Ising model on the Shastry–Sutherland lattice, with J₁, J₂, J₃, J₄, J₆ and J₇

The infinite Shastry–Sutherland lattice has sites (1,−2), (−2,−1), (2,1), (−1,2), repeated with periods (6,0) and (0,6), with metric R² = x² + y². Each site has a spin σ = ±1, and H = Σ J σᵢσⱼ, counting each pair once, with couplings labelled by symmetry class.

class | R² | example | pairs per site
1 | 8 | (4,−1) to (2,1) | 1/2
2 | 10 | (2,1) to (−1,2) | 2
3 | 20 | (−2,−1) to (2,1) | 1
4 | 32 | (1,−2) to (5,2) | 1/2
6 | 36 | (−4,1) to (2,1) | 2
7 | 58 | (−5,−2) to (2,1) | 2

Bound the ground-state energy per site, E₀, for (J₁, J₂, J₃, J₄, J₆, J₇) = (−10, −9, −5, −5, −2, 8), (−5, 4, 3, 1, 1, −1), (8, 2, 2, −3, 1, 1) and (12, 8, 2, 3, 1, 2).

With spatial averages C = ⟨σᵢσⱼ⟩, the energy per site is E = (1/2)J₁C₁ + 2J₂C₂ + J₃C₃ + (1/2)J₄C₄ + 2J₆C₆ + 2J₇C₇. An inequality that holds in every state of a small cluster can be averaged over all the cluster's symmetry images. That makes it a linear constraint on these moments in any configuration, periodic or not. Below, a, b, c, … are the values on a cluster's sites, in order, and brackets give the classes of their pairs. Each step adds a constraint that the last optimum violates, and minimizes E again. The steps were picked from a wider search, with the final certificate known.

For (−10, −9, −5, −5, −2, 8), E = −5C₁ − 18C₂ − 5C₃ − (5/2)C₄ − 4C₆ + 16C₇. Term by term, E ≥ −101/2 at the moments (C₁, C₂, C₃, C₄, C₆, C₇) = (1, 1, 1, 1, 1, −1).
On the triangle a (1,−2), b (2,1), c (8,1) [ab in class 2; bc in 6; ac in 7], ⟨(a−b+c)²⟩ = 3 − 2C₂ − 2C₆ + 2C₇ ≥ 1, as the sum is odd, so L₁ = 1 − C₂ − C₆ + C₇ ≥ 0. It was −2 at the last optimum; now linear programming gives E ≥ −85/2 at (1, 1, 1, 1, −1, −1).
On the triangle a (1,−2), b (−1,2), c (1,4) [bc in 1; ab in 3; ac in 6], (a−b+c)² ≥ 1 gives L₂ = 1 − C₁ − C₃ + C₆ ≥ 0. It was −2; now E ≥ −65/2 at (1, 1, −1, 1, −1, −1).
On (1,−2), (2,1), (1,4) [ab, bc in 2; ac in 6], (a−b+c)² ≥ 1 gives L₃ = 1 − 2C₂ + C₆ ≥ 0. It was −2; now E ≥ −53/2 at (1, 1/3, −1/3, 1, −1/3, −1).
On (1,−2), (2,1), (−2,5) [ab in 2; bc in 4; ac in 7], (a−b+c)² ≥ 1 gives L₄ = 1 − C₂ − C₄ + C₇ ≥ 0. It was −4/3; now E ≥ −139/6 at (1, 1/3, −1/3, −1/3, −1/3, −1).
On (1,−2), (8,1), (1,4) [ac in 6; ab, bc in 7], (a+b+c)² ≥ 1 gives L₅ = 1 + C₆ + 2C₇ ≥ 0. It was −4/3; now E ≥ −22 at (1, 1/2, 0, 0, 0, −1/2).
The certificate is E + 22 = (47/4)L₁ + 5L₂ + (15/8)L₃ + (5/2)L₄ + (7/8)L₅, in which no term is negative. From above, a search of periodic cells suggests σ = −1 only where x − y ≡ 1, 3, 5, 7, 9, 11 mod 24 (16-site cell). Per cell 0 of 8, 8 of 32, 8 of 16, 4 of 8, 16 of 32 and 24 of 32 pairs are antiparallel, which matches the optimum, so E₀ = −22.
Relative to the ordering energy (a uniformly random configuration’s energy minus this one’s), 22, the gap went 130%, 93%, 48%, 20%, 5.3%, 0, and dropping one constraint reopens it to 107% (L₁), 23% (L₂), 11% (L₃), 11% (L₄) or 5.3% (L₅). For general couplings the multipliers are (J₄ + 2J₇ − 2J₂ − 2J₃ − 4J₆)/4 on L₁, −J₃ on L₂, (2J₃ + J₄ + 4J₆ − 6J₂ − 2J₇)/8 on L₃, −J₄/2 on L₄, (2J₂ + 2J₃ + J₄ + 4J₆ + 6J₇)/8 on L₅ and (2J₃ − J₁)/2 on (1 − C₁). Varying J₇ alone, the proof holds for 41/6 ≤ J₇ ≤ 31/2. Below 41/6 the structure is beaten by σ = +1 everywhere, with moments (1, 1, 1, 1, 1, 1). Above 31/2 it is beaten by σ = −1 only where x ≡ 0 mod 2 (4-site cell), with moments (1, −1, 1, 1, 1, −1).

For (−5, 4, 3, 1, 1, −1), E = −(5/2)C₁ + 8C₂ + 3C₃ + (1/2)C₄ + 2C₆ − 2C₇. With L₁ to L₅, E ≥ −18 at (1, −1, −1, −1, −1, 1).
On (1,−2), (2,1), (−1,2) [ab, bc in 2; ac in 3], (a+b+c)² ≥ 1 gives L₆ = 1 + 2C₂ + C₃ ≥ 0. It was −2; now E ≥ −10 at (1, 0, −1, −1, −1, 1).
On the sites of L₅, (a−b+c)² ≥ 1 gives L₇ = 1 + C₆ − 2C₇ ≥ 0. It was −2; now E ≥ −8 at (1, −1, 1, −1, 1, 1).
On (1,−2), (5,2), (−2,5) [ab in 4; ac, bc in 7], (a+b−c)² ≥ 1 gives L₈ = 1 + C₄ − 2C₇ ≥ 0. It was −2, but (1, 0, −1, −1, −1, 0) still reaches −8.
On (1,−2), (−1,2), (5,2) [ab in 3; ac in 4; bc in 6], (a+b+c)² ≥ 1 gives L₉ = 1 + C₃ + C₄ + C₆ ≥ 0. It was −2; now E ≥ −23/3 at (1, −1/3, −1/3, −1/3, −1/3, 1/3).
On a (1,−2), b (−2,−1), c (2,1), d (−1,2), e (5,2) [ab, ac, bd, cd, ce in 2; ad, bc in 3; ae in 4; de in 6; be in 7], ⟨(a+b+c+d+e)²⟩ = 5 + 10C₂ + 4C₃ + 2C₄ + 2C₆ + 2C₇ ≥ 1, so L₁₀ = 2 + 5C₂ + 2C₃ + C₄ + C₆ + C₇ ≥ 0. It was −2/3; now E ≥ −15/2 at (1, −1/2, 0, 0, 0, 1/2).
The certificate is E + 15/2 = (7/8)L₂ + (27/8)L₆ + (7/8)L₇ + (1/4)L₈ + (1/4)L₁₀ + (13/8)(1 − C₁). Take σ = −1 only where x − y ≡ 1, 5, 7, 11, 15, 21 mod 24 (16-site cell). Per cell 0 of 8, 24 of 32, 8 of 16, 4 of 8, 16 of 32 and 8 of 32 pairs are antiparallel, which matches the optimum, so E₀ = −15/2.
Relative to the ordering energy, 15/2, the gap went 140%, 33%, 6.7%, 6.7%, 2.2%, 0, and dropping one constraint reopens it to 11% (L₂), 33% (L₆), 20% (L₇), 6.7% (L₈) or 2.2% (L₁₀). As C₇ = 1/2 − (1/8)L₂ − (5/8)L₆ − (1/8)L₇ − (1/4)L₈ + (1/4)L₁₀ + (1/8)(1 − C₁), any configuration within ε of E₀ has 1/2 − ε ≤ C₇ ≤ 1/2 + ε.

For (8, 2, 2, −3, 1, 1), E = 4C₁ + 4C₂ + 2C₃ − (3/2)C₄ + 2C₆ + 2C₇. With L₁ to L₁₀, E ≥ −19/2 at (−1, 0, −1, 1, −1, 0).
On the sites of L₂, (a+b+c)² ≥ 1 gives L₁₁ = 1 + C₁ + C₃ + C₆ ≥ 0. It was −2; now E ≥ −87/10 at (−1, −4/5, 1, 1, −1, 0).
On (2,1), (−1,2), (1,4) [bc in 1; ab, ac in 2], (a+b+c)² ≥ 1 gives L₁₂ = 1 + C₁ + 2C₂ ≥ 0. It was −8/5; now E ≥ −37/6 at (−1/3, −1/3, −1/3, 1, −1/3, −1/3).
On (4,−1), (−1,2), (1,4) [bc in 1; ab, ac in a further class 5, with R² = 34], (b+c−a)² ≥ 1 gives 1 + C₁ − 2C₅ ≥ 0. On a (1,−2), b (4,−1), c (2,1), d (8,1), e (1,4) [bc in 1; ab, ac, ce in 2; bd in 3; be in 5; ae, cd in 6; ad, de in 7], ⟨(a+b+c+d+e)²⟩ = 5 + 2C₁ + 6C₂ + 2C₃ + 4C₆ + 4C₇ + 2C₅ ≥ 1, so 2 + C₁ + 3C₂ + C₃ + 2C₆ + 2C₇ + C₅ ≥ 0. Adding these two with weights 1 and 2 cancels C₅ and leaves L₁₃ = 5 + 3C₁ + 6C₂ + 2C₃ + 4C₆ + 4C₇ ≥ 0. It was −4/3; now E ≥ −6 at (−3/4, −1/8, −3/4, 1/2, 1/2, −5/8).
On the sites of L₉, (a+b−c)² ≥ 1 gives L₁₄ = 1 + C₃ − C₄ − C₆ ≥ 0. It was −3/4; now E ≥ −59/10 at (−3/5, −1/5, −1/5, 1, −1/5, −1/5).
The certificate is E + 59/10 = (6/5)L₄ + (7/5)L₁₁ + 2L₁₂ + (1/5)L₁₃ + (1/5)L₁₄ + (1/10)(1 − C₄). Take σ = −1 only where 4x + 3y ≡ 1, 2, 4, 5, 8, 10, 13, 14, 16, 17 mod 30 (20-site cell). Per cell 8 of 10, 24 of 40, 12 of 20, 0 of 10, 24 of 40 and 24 of 40 pairs are antiparallel, which matches the optimum, so E₀ = −59/10.
Relative to the ordering energy, 59/10, the gap went 61%, 47%, 4.5%, 1.7%, 0, and dropping one constraint reopens it to 10% (L₄), 19% (L₁₁), 19% (L₁₂), 4.5% (L₁₃) or 1.7% (L₁₄). The simpler choice of σ = −1 only where y ≡ 1, 2, 7 mod 9 (12-site cell) has moments (−1, 0, −1/3, 1/3, 1/3, −2/3), so the certificate's nonzero term is 1 − C₄ = 2/3, and it lies (1/10)·(2/3) = 1/15 above the lower bound.

For (12, 8, 2, 3, 1, 2), E = 6C₁ + 16C₂ + 2C₃ + (3/2)C₄ + 2C₆ + 4C₇. With L₁ to L₁₄, E ≥ −61/6 at (−1, 0, −1/3, −1, 1/3, −2/3).
On the sites of L₈, (a+b+c)² ≥ 1 gives L₁₅ = 1 + C₄ + 2C₇ ≥ 0. It was −4/3; now E ≥ −277/30 at (−7/15, −4/15, −1/3, 1/3, 1/3, −2/3).
On a (1,−2), b (2,1), c (−1,2), d (1,4), e (−2,5) [cd in 1; ab, bc, bd, ce, de in 2; ac in 3; be in 4; ad in 6; ae in 7], ⟨(a+b+c+d+e)²⟩ = 5 + 2C₁ + 10C₂ + 2C₃ + 2C₄ + 2C₆ + 2C₇ ≥ 1, so L₁₆ = 2 + C₁ + 5C₂ + C₃ + C₄ + C₆ + C₇ ≥ 0. It was −2/15; now E ≥ −163/18 at (−5/9, −2/9, −1/3, 1/3, 1/3, −2/3).
On (−2,−1), (2,1), (5,2) [bc in 2; ab in 3; ac in 7], (a+b+c)² ≥ 1 gives L₁₇ = 1 + C₂ + C₃ + C₇ ≥ 0. It was −2/9; now E ≥ −89/10 at (−3/5, −1/5, −1/5, 1/5, 1/5, −3/5).
On a (1,−2), b (−2,−1), c (−4,1), d (2,1), e (−1,2), f (5,2), g (1,4), k (−2,5), add these lines, whose means follow the arrows:
  2eg + bc → 3C₁
  2(ab + ad + be + de + df + dg + ek + gk) → 16C₂
  2(ae + bd + fg) → 6C₃
  2(af + dk) → 4C₄
  2(ag + bk + ef) → 6C₆
  2(ak + bf + fk) → 6C₇
  bg − cg → 0, in class 5
Over 2⁸ states the least sum is −7, so L₁₈ = 7 + 3C₁ + 16C₂ + 6C₃ + 4C₄ + 6C₆ + 6C₇ ≥ 0. It was −4/5; now E ≥ −53/6 at (−1/3, −1/3, 0, 1/3, 1/3, −2/3).
The certificate is E + 53/6 = (2/3)L₅ + (59/12)L₁₂ + (1/3)L₁₅ + (5/6)L₁₆ + (2/3)L₁₇ + (1/12)L₁₈. Take σ = −1 only at (4,−13), (5,−10), (1,−8), (4,−7), (5,−4), (1,−2), (−10,1), (−4,1), (2,1), (−1,2), (5,2), (−8,5), with periods (6,6), (18,−18) (24-site cell). Per cell 8 of 12, 32 of 48, 12 of 24, 4 of 12, 16 of 48 and 40 of 48 pairs are antiparallel, which matches the optimum, so E₀ = −53/6.
Relative to the ordering energy, 53/6, the gap went 15%, 4.5%, 2.5%, 0.75%, 0, and dropping one constraint reopens it to 3.0% (L₅), 57% (L₁₂), 1.9% (L₁₅), 1.9% (L₁₆), 1.4% (L₁₇) or 0.75% (L₁₈). As C₄ = 1/3 − (2/3)L₅ − (1/6)L₁₂ + (2/3)L₁₅ − (1/3)L₁₆ − (2/3)L₁₇ + (1/6)L₁₈, any configuration within ε of E₀ has 1/3 − ε ≤ C₄ ≤ 1/3 + 2ε.

The searches whose results were kept took 0.6 s.